Consistent marginals for a spin-(1, ½, 1, 1, ½) Heisenberg strip with five sites, one triangle and one square per cell

Each cell n ∈ ℤ has spins aₙ, bₙ, cₙ, dₙ and fₙ of lengths 1, ½, 1, 1 and ½ (ħ = 1), and

H = Σₙ [−aₙ·bₙ − dₙ·fₙ + aₙ·cₙ + cₙ·dₙ + aₙ·dₙ − bₙ·fₙ + fₙ·bₙ₊₁].

Bound the ground-state energy per cell, e, by requiring a cluster's density matrix to look translation invariant.

Gaps and percentages come from the printed, rounded numbers.

On the consecutive sites a₁, b₁, c₁, d₁, f₁, a₂, b₂ (written a₁…b₂), sharing each term equally among its copies gives

K = −(1/2) (a₁·b₁ + a₂·b₂) − d₁·f₁ + a₁·c₁ + c₁·d₁ + a₁·d₁ − b₁·f₁ + f₁·b₂,

whose translates add up to H. The lowest sectors of K begin at −4.2651 for total spin ½ (30 multiplets), −4.172 for 3/2 (42) and −3.632 for 5/2 (34). So e ≥ −4.2651 (bounds are verified and rounded outwards). Averaged over translations, the true state has the same reduced density matrix (marginal) on a₁b₁ and a₂b₂, and minimizing ⟨K⟩ under that condition raises the bound to −4.2369. To see what matters, each row below requires one more operator to have the same mean on all its copies in the cluster. Each was picked for its gain and simplicity, from up to 13 tried at that step.

operator | copies' means in the previous optimal density matrix | e ≥ | part of the full gain so far
aₙ·bₙ | 0.21, 0.41 | −4.2369 | 100%

The multipliers of these conditions add terms that cancel between translates. Rounded, they give the certificate

K′ = −0.75 a₁·b₁ − 0.25 a₂·b₂ − d₁·f₁ + a₁·c₁ + c₁·d₁ + a₁·d₁ − b₁·f₁ + f₁·b₂.

The lowest sectors of K′ begin at −4.2374 for total spin ½, −4.180 for 3/2 and −3.610 for 5/2. So e ≥ −4.2374. The last row's −4.2369 uses the multipliers before rounding, in a separate certificate.

Matrix-product states of bond dimension χ give e ≤ −3.519 (χ = 2), −3.917 (χ = 4), −4.131 (χ = 8) and −4.159 (χ = 16 to 32). The best product state found has −2.777, so the correlation energy is about 1.382. The table's three lower bounds impose no condition, equal means for the terms of H, and equal marginals. The gap from the third to −4.159 is given relative to the correlation energy.

best cluster tried of each length | states | no condition | terms of H | marginals | gap | time
f₁…f₂ | 216 | −4.256 | −4.256 | −4.256 | 7.0% | 0.2 s
a₁…b₂ | 648 | −4.2651 | −4.2369 | −4.2369 | 5.6% | 0.3 s
a₁…c₂ | 1944 | −4.760 | −4.2369 | −4.195 | 2.6% | 0.6 s
b₁…f₂ | 3888 | −4.758 | −4.231 | −4.183 | 1.7% | 3 s

Hence −4.183 ≤ e ≤ −4.159. The lower bound comes from the marginals on b₁…f₂, by a separate certificate that is not printed. On b₁…f₂, operators outside H close 67% of the gap left at −4.231.

uncertified mean | optimum on 7 spins | on 9 | trial state
aₙ·bₙ | 0.322 | 0.285 | 0.295
dₙ·fₙ | 0.282 | 0.287 | 0.295
aₙ·cₙ | −0.974 | −0.972 | −0.967
cₙ·dₙ | −0.958 | −0.972 | −0.967
aₙ·dₙ | −0.927 | −0.937 | −0.942
bₙ·fₙ | 0.152 | 0.132 | 0.092
fₙ·bₙ₊₁ | −0.623 | −0.597 | −0.601

The optimum has entropy 1.00 bits on a₁…b₂ but 2.41 on a₁b₁, a drop that no translation-invariant state can have. On b₁…f₂ the drop is 1.5 bits.

With coefficient g on O = aₙ·cₙ + cₙ·dₙ + aₙ·dₙ + fₙ·bₙ₊₁, equal marginals within b₁…f₂ and freshly optimized trial states with χ ≤ 16 give:

g | e ≥ | e ≤ | product state | gap | ⟨O⟩ at the optimum | in the trial state
0.25 | −1.776 | −1.763 | −1.562 | 6.5% | −2.240 | −2.215
0.5 | −2.503 | −2.481 | −1.936 | 4.0% | −3.193 | −3.185
1 | −4.183 | −4.159 | −2.777 | 1.7% | −3.478 | −3.478
1.5 | −5.955 | −5.931 | −3.641 | 1.0% | −3.592 | −3.595
2 | −7.766 | −7.744 | −4.510 | 0.68% | −3.647 | −3.651